Lattice gas on the cation lattice of the Th₃P₄ structure type, with a hard core, V₃ and V₄

The infinite cation lattice of the Th₃P₄ structure type has sites (1,0,−2), (−2,1,0), (2,3,0), (0,−2,1), (3,0,2), (0,2,3), repeated with periods (4,4,4), (4,−4,4) and (−4,4,4), with metric R² = x² + y² + z². Each site has an occupation n = 0 or 1, and H = Σ V nᵢnⱼ, counting each pair once, with couplings labelled by symmetry class. No two particles may form a pair of class 1 or 2.

class | R² | example | pairs per site
1 | 14 | (−2,1,0) to (0,−2,1) | 4
2 | 20 | (−2,1,0) to (2,3,0) | 2
3 | 30 | (−2,1,0) to (3,0,2) | 4
4 | 46 | (6,1,0) to (0,−2,1) | 4

Bound the least energy per site E₀ at each density θ from 0 to close packing, for (V₃, V₄) = (5, 3).

With spatial averages θ = ⟨n⟩ and P = ⟨nᵢnⱼ⟩, the energy per site is E = 4V₃P₃ + 4V₄P₄. An inequality that holds in every state of a small cluster can be averaged over all the cluster's symmetry images. That makes it a linear constraint on these moments in any configuration, periodic or not. Below, a, b, c, … are the values on a cluster's sites, in order, and brackets give the classes of their pairs. Coexisting domains of two structures attain the chord between their points (θ, E). Kanamori's method proves a chord to be E₀ by writing E minus the chord as a sum of nonnegative terms.

For (5, 3), E = 20P₃ + 12P₄. A search of periodic cells suggests these structures, with moments (θ, P₃, P₄):
I: the empty lattice; (0, 0, 0); E = 0
II: particles only where x ≡ 3 mod 4 (6-site cell, space group I-4); (1/6, 0, 0); E = 0
III: particles only where x − z ≡ 1, 7, 14 mod 20 (30-site cell, space group Fdd2); (1/5, 1/15, 1/30); E = 26/15

Chord I–II is exact, as E = 20P₃ + 12P₄ ≥ 0.
On the 6-site cluster a (1,0,−2), b (−2,1,0), c (2,3,0), d (0,−2,1), e (3,0,2), f (0,2,3) [ab, ac, ad, ae, bc, bd, bf, ce, cf, de, df, ef excluded; af, be, cd in class 3], the integer N = a+b+c+d+e+f has ⟨N⟩ = 6θ and ⟨N²⟩ = 6θ + 6P₃, so (N−1)(N−2) ≥ 0 gives L₁ = 1 − 6θ + 3P₃ ≥ 0.
On the 11-site cluster a (4,2,−3), b (1,0,−2), c (4,−2,−1), d (4,6,−1), e (−2,1,0), f (6,1,0), g (2,3,0), k (0,−2,1), l (0,6,1), m (3,0,2), o (0,2,3), add these lines, whose means follow the arrows:
  −(a + d + l + o) − 2(b + g + m) → −10θ
  am + bo − (df + el) → 0, in class 3
  2(bd + lm) + bl + dm → 6P₄
  al + do − (ak + co) → 0, in a further class 5, with R² = 48
Over 60 allowed states the least sum is −2, so L₂ = 1 − 5θ + 3P₄ ≥ 0.
On a (4,2,−3), b (1,0,−2), c (4,−2,−1), d (2,−5,0), e (−2,1,0), f (6,1,0), g (2,3,0), k (0,−2,1), l (8,−2,1), m (5,−4,2), o (3,0,2), p (5,4,2), r (0,2,3), s (8,2,3), t (2,−3,4), u (−2,−1,4), v (6,−1,4), w (2,5,4), β (4,2,5), γ (1,0,6), ζ (4,−2,7), add:
  −(a + d + e + l + s + u + w + ζ) − 4(b + c + g + m + p + t + β + γ) − 5(f + k + r + v) − 8o → −68θ
  2(bf + cg + ct + gβ + km + pr + tβ + vγ) + ap + bd + eo + lo + mζ + os + ou + wγ − (ao + do + ow + oζ) → 20P₃
  2(bt + ce + cp + fk + fr + gs + gγ + kv + lt + mβ + rv + uβ) + ae + bu + dl + eγ + lp + ms + sw + uζ → 32P₄
  ak + bm + bp + dv + fw + mγ + pγ + rζ − 2(al + du + ew + sζ) → 0, in class 5
  2(as + de + lζ + uw) − (ar + df + kζ + vw) − 2(cβ + gt) → 0, in a further class 6, with R² = 52
  bv + fγ + kp + mr − (am + bw + dγ + pζ) → 0, in a further class 7, with R² = 62
  3(ad + aw + dζ + wζ) − (av + dr + fζ + kw) − 2(bl + ep + mu + sγ) → 0, in a further class 7′, with R² = 62
Over 1,264 allowed states the least sum is −12, so L₃ = 3 − 17θ + 5P₃ + 8P₄ ≥ 0.
Chord II–III is not proved: E − (52θ − 512/57) = (260/57)L₁ + (12/19)L₂ + (24/19)L₃ ≥ 0 falls 6/19 short.
On (1,0,−2), (2,−5,0), (3,0,2) [ac excluded; ab, bc in 3], (a−b+c)(a−b+c−1) ≥ 0 gives L₄ = θ − 2P₃ ≥ 0.
Also 2/9 − θ = (2/9)L₁ + (1/3)L₄, so close packing lies between 1/5 and 2/9.

A linear program at fixed θ also bounds E₀, starting from the range that the one-site moment leaves each term alone (Fréchet's inequalities). The table gives its bound at the θ of II and III as larger clusters are admitted, and the worst gap there, relative to |E| = 26/15 of III.

θ | 1/6 | 1/5 | gap
each term alone (Fréchet) | 0 | 0 | 100%
plus L on ≤ 3 sites | 0 | 0 | 100%
plus L on ≤ 6 sites | 0 | 4/3 | 23%
plus L on ≤ 11 sites | 0 | 4/3 | 23%
plus L on ≤ 21 sites | 0 | 43/30 | 17%

The searches whose results were kept took 0.6 s, with candidate clusters and inequalities already listed.